Freezing one spin at a time: a lower bound for a C₁₄H₁₄ dication with one hexagon in the Hubbard model

The neutral parent is C₁₄H₁₄, with the SMILES C=CC(=C)C1=CC(=C)C(=C)C=C1C=C. Its 14 carbons, numbered in that order, have one π orbital each, and the 14 bonds are 1–2–3–4, 5–6–7–8, 9–10, 11–12–13–14, 3–5, 5–12, 7–9 and 9–11. The Hamiltonian is H = −t Σ hᵢⱼ + U Σ nᵢ↑nᵢ↓, where hᵢⱼ = Σσ (c†ᵢσ cⱼσ + h.c.) hops along a bond. Here t = 1 and U = 3, so energies are in units of t.

We bound E₀, the lowest energy of this finite lattice model with 12 π electrons, from below using only 14×14 matrices.

Bounds are rounded outwards (lower ones down, upper ones up), unless marked “about”. Gaps and percentages come from the printed numbers.

The Hückel levels are ±2.370, ±1.853, ±1.580, ±1.159, ±0.853, ±0.561 and ±0.260, so 12 free electrons close a shell below a gap of 0.301. Minimizing the one-body part and the interaction separately gives about −16.75. From above, the best determinant found, which breaks spin symmetry with |n↑ − n↓| up to 0.78, gives −9.524 and a matrix-product state of bond dimension 200 gives E₀ ≤ −11.055, a correlation energy of 1.531.

Every multiplet has a state with six electrons of each spin. Write H = H↑ + H↓, where H↑ has the up spins' one-body terms and half of the interaction. The down electrons don't move in H↑ (a Falicov–Kimball model), so its minimum is found by freezing them on six atoms, raising those by 1.5, and filling the lowest six levels. H↓ has the same minimum. There are 3,003 patterns, and all were bounded in interval arithmetic in 0.3 s. These are the lowest eight and the highest two. A bond is cut if just one of its ends holds a frozen electron.

frozen on | equivalent patterns | bonds cut | moving electrons there | energy ≥
{1, 6, 8, 10, 12, 14} | 1 | 9 | 0.96 | −6.0980
{1, 6, 8, 10, 11, 14} | 1 | 8 | 1.00 | −6.0951
{2, 4, 8, 10, 11, 14} | 1 | 8 | 0.97 | −6.0897
{2, 4, 6, 8, 10, 14} | 1 | 8 | 0.97 | −6.0886
{4, 6, 8, 10, 11, 14} | 1 | 8 | 1.02 | −6.0809
{1, 3, 6, 8, 10, 14} | 1 | 9 | 0.95 | −6.0780
{2, 4, 5, 8, 10, 11} | 1 | 10 | 0.99 | −6.0709
{4, 5, 8, 10, 11, 13} | 1 | 10 | 0.99 | −6.0690
{2, 3, 5, 7, 9, 12} | 1 | 9 | 1.54 | −5.0770
{3, 5, 7, 9, 12, 13} | 1 | 9 | 1.54 | −5.0725

With {1, 6, 8, 10, 12, 14} frozen, the filled levels are −2.045, −1.729, −1.054, −0.673, −0.390 and −0.207, and the next is 0.561. Before rounding, the filled levels add up to the table's first energy, so E₀ ≥ 2×(−6.0980) = −12.1960. That closes 80% of the distance from −16.75 to the upper bound and leaves 75% of the correlation energy.

Nothing yet makes the frozen and the moving electrons share one density, as the two spins do at Sᶻ = 0 in any multiplet. Adding Σ wᵢ(nᵢ↑ − nᵢ↓) to H↑ and subtracting it from H↓ leaves H unchanged, and keeps the halves mirror images. A moving electron now pays wᵢ and a frozen one −wᵢ. The table gives densities per spin and atom for the pattern above, each rounded on its own, and tuned values of w, with w₁ = 0.

atom | frozen | moving | trial state | w
1 | 1 | 0.16 | 0.47 | 0
2 | 0 | 0.73 | 0.48 | 0.06
3 | 0 | 0.47 | 0.44 | 0.07
4 | 0 | 0.70 | 0.44 | −0.06
5 | 0 | 0.67 | 0.42 | 0.07
6 | 1 | 0.21 | 0.38 | 0.01
7 | 0 | 0.65 | 0.43 | 0.08
8 | 1 | 0.11 | 0.38 | −0.07
9 | 0 | 0.50 | 0.43 | 0.09
10 | 1 | 0.06 | 0.40 | −0.08
11 | 0 | 0.56 | 0.40 | 0.01
12 | 1 | 0.25 | 0.42 | 0.07
13 | 0 | 0.75 | 0.46 | 0.05
14 | 1 | 0.16 | 0.45 | −0.01

lowest patterns now | bonds cut | filled levels' sum ≥ | Σw over the pattern | energy ≥
{1, 3, 8, 9, 10, 12} | 10 | −5.7342 | 0.08 | −5.8142
{1, 2, 4, 5, 9, 14} | 9 | −5.6640 | 0.15 | −5.8140
{1, 8, 9, 10, 12, 14} | 8 | −5.8134 | 0 | −5.8134
{1, 3, 8, 10, 12, 14} | 10 | −5.8329 | −0.02 | −5.8129
{2, 8, 9, 10, 12, 14} | 9 | −5.7528 | 0.06 | −5.8128
{3, 8, 9, 10, 12, 14} | 10 | −5.7406 | 0.07 | −5.8106

So E₀ ≥ 2×(−5.8142) = −11.6284, and the gap shrinks by 50%, to 37% of the correlation energy. For other U and electron numbers N the same steps give:

U | N | a lowest pattern at w = 0 | bonds cut | E₀ ≥ | with tuned w | E₀ ≤ (determinant)
−4 | 12 | {2, 4, 5, 7, 11, 13} | 13 | −32.681 | −32.575 | −30.067
0.5 | 12 | {4, 6, 8, 10, 11, 14} | 8 | −15.739 | −15.529 | −15.425
2 | 12 | {1, 6, 8, 10, 11, 14} | 8 | −13.330 | −12.835 | −11.588
4 | 12 | {1, 6, 8, 10, 12, 14} | 9 | −11.357 | −10.694 | −8.057
8 | 12 | {1, 3, 4, 6, 8, 14} | 7 | −9.572 | −8.703 | −5.507
16 | 12 | {1, 2, 4, 6, 8, 14} | 6 | −8.375 | −7.631 | −4.468
3 | 10 | {1, 4, 8, 10, 14} | 5 | −13.458 | −12.356 | −10.455
3 | 14 | {2, 4, 5, 7, 10, 11, 13} | 14 | −10.462 | −10.462 | −8.099